The Neumann gap of a polyomino of 23 squares

· A · B · · ·
C D E F · · ·
G H I J K L M
N O P Q R S T
U · V W · · ·

With ∂ψ/∂n = 0 on the boundary of these 23 unit squares, the continuum −∇² has λ₁ = 0. Bound λ₂. Refine the bounds with high-order elements.

Bounds are rounded outwards (lower ones down, upper ones up). Widths come from the printed bounds.

Let m be the mean of ψ on a square. Over adjacent pairs, Σ(m − m′)² ≤ ∫|∇ψ|², and the variance within the squares is at most ∫|∇ψ|²/π². Adding the variances between and within them gives 1/λ₂ ≤ 1/a + 1/π², where a is the gap of the squares' graph Laplacian.

Dropping CG, DH, EI, NO, OP, PQ, QR, RS, ST and VW leaves a tree. Join every pair of squares by its path. By Cauchy–Schwarz, 23/a is at most the largest total length of the paths through one link.

link | smaller side | sizes | each side's summed distances to it | total length
IJ | GHINOPUV | 8, 15 | 15, 34 | 8×15 + 15×15 + 8×34 = 617
FJ | ABCDEF | 6, 17 | 10, 41 | 6×17 + 17×10 + 6×41 = 518
JK | KLMRST | 6, 17 | 9, 42 | 6×17 + 17×9 + 6×42 = 507
HI | GHNOU | 5, 18 | 7, 52 | 5×18 + 18×7 + 5×52 = 476
EF | ACDE | 4, 19 | 5, 59 | 4×19 + 19×5 + 4×59 = 407
KL | LMST | 4, 19 | 4, 60 | 4×19 + 19×4 + 4×60 = 392
DE | ACD | 3, 20 | 2, 78 | 3×20 + 20×2 + 3×78 = 334
GH | GNU | 3, 20 | 3, 71 | 3×20 + 20×3 + 3×71 = 333
GN | NU | 2, 21 | 1, 91 | 2×21 + 21×1 + 2×91 = 245
LM | MT | 2, 21 | 1, 80 | 2×21 + 21×1 + 2×80 = 223
IP | PV | 2, 21 | 1, 61 | 2×21 + 21×1 + 2×61 = 185
JQ | QW | 2, 21 | 1, 54 | 2×21 + 21×1 + 2×54 = 171
NU | U | 1, 22 | 0, 112 | 22 + 112 = 134
MT | T | 1, 22 | 0, 101 | 22 + 101 = 123
AD | A | 1, 22 | 0, 99 | 22 + 99 = 121
CD | C | 1, 22 | 0, 99 | 22 + 99 = 121
LS | S | 1, 22 | 0, 82 | 22 + 82 = 104
PV | V | 1, 22 | 0, 82 | 22 + 82 = 104
HO | O | 1, 22 | 0, 76 | 22 + 76 = 98
QW | W | 1, 22 | 0, 75 | 22 + 75 = 97
BF | B | 1, 22 | 0, 67 | 22 + 67 = 89
KR | R | 1, 22 | 0, 67 | 22 + 67 = 89

So a ≥ 23/617 and λ₂ ≥ 0.0371. The full Laplacian has the diagonal (1, 1, 2, 4, 3, 3, 3, 4, 4, 4, 3, 3, 2, 3, 3, 4, 4, 3, 3, 2, 1, 2, 2). With 0.168 taken off it, the pivots are 0.832, 0.832, 1.83, 2.08, 2.35, 1.20, 2.10, 2.37, 2.45, 2.07, 2.35, 2.41, 1.42, 2.03, 1.09, 0.710, −2.91, 4.34, 2.28, 0.515, 0.034, 0.929, 0.488. Only Q's is negative, so a > 0.168 and λ₂ ≥ 0.165. From above, try a bilinear ψ with these corner values:

  · −12 −12  −3  −3   ·   ·   ·
−13 −12 −10  −3  −2   ·   ·   ·
−13 −12  −8  −3   4  15  22  24
−13 −11  −7  −1   7  15  22  24
−14 −13  −5   0   5  15  22  24
−15 −15  −1   0   2   ·   ·   ·

Summed from A to W, ∫|∇ψ|² = (16 + 4 + 6 + 64 + 226 + 186 + 16 + 102 + 196 + 376 + 564 + 294 + 24 + 28 + 232 + 196 + 264 + 496 + 294 + 24 + 16 + 94 + 96)/6 = 1907/3, ∫ψ² = (4768 + 274 + 5628 + 4000 + 1408 + 120 + 5410 + 3300 + 910 + 298 + 4062 + 12468 + 19056 + 5866 + 3028 + 478 + 402 + 4216 + 12468 + 19056 + 7318 + 124 + 156)/36 = 57407/18 and ∫ψ = −3/2. Without its mean, ψ gives λ₂ ≤ 0.200. On triangles of diameter h, Crouzeix–Raviart elements with Liu's correction, and conforming linear ones, give these lower and upper bounds:

h | edges | lower | upper | width/upper | time
1 | 152 | 0.175 | 0.200 | 13% | 10 ms
1/2 | 580 | 0.1821 | 0.1916 | 5.0% | 20 ms
1/4 | 2264 | 0.1849 | 0.1886 | 2.0% | 50 ms
1/8 | 8944 | 0.1860 | 0.1875 | 0.80% | 0.4 s (also bounding λ₃ to λ₆)

The finest mesh also proves λ₃ ≥ ρ = 0.47. For a normalized trial state u of energy Λ < ρ and a field σ with div σ = −Λu and σ·n = 0 on the walls, let η² = ∫|σ − ∇u|². Lehmann–Goerisch gives 1/λ₂ ≤ 1/Λ + ρη²/(Λ²(ρ − Λ)).

degree | triangles | η² | lower | upper Λ | width/upper | time
2 | 92 | 0.00273 | 0.1841 | 0.18865 | 2.4% | 20 ms
3 | 260, graded | 3.62×10⁻⁵ | 0.186671 | 0.186732 | 0.033% | 40 ms
4 | 428, graded | 1.0×10⁻⁶ | 0.1867042 | 0.18670594 | 0.00093% | 0.1 s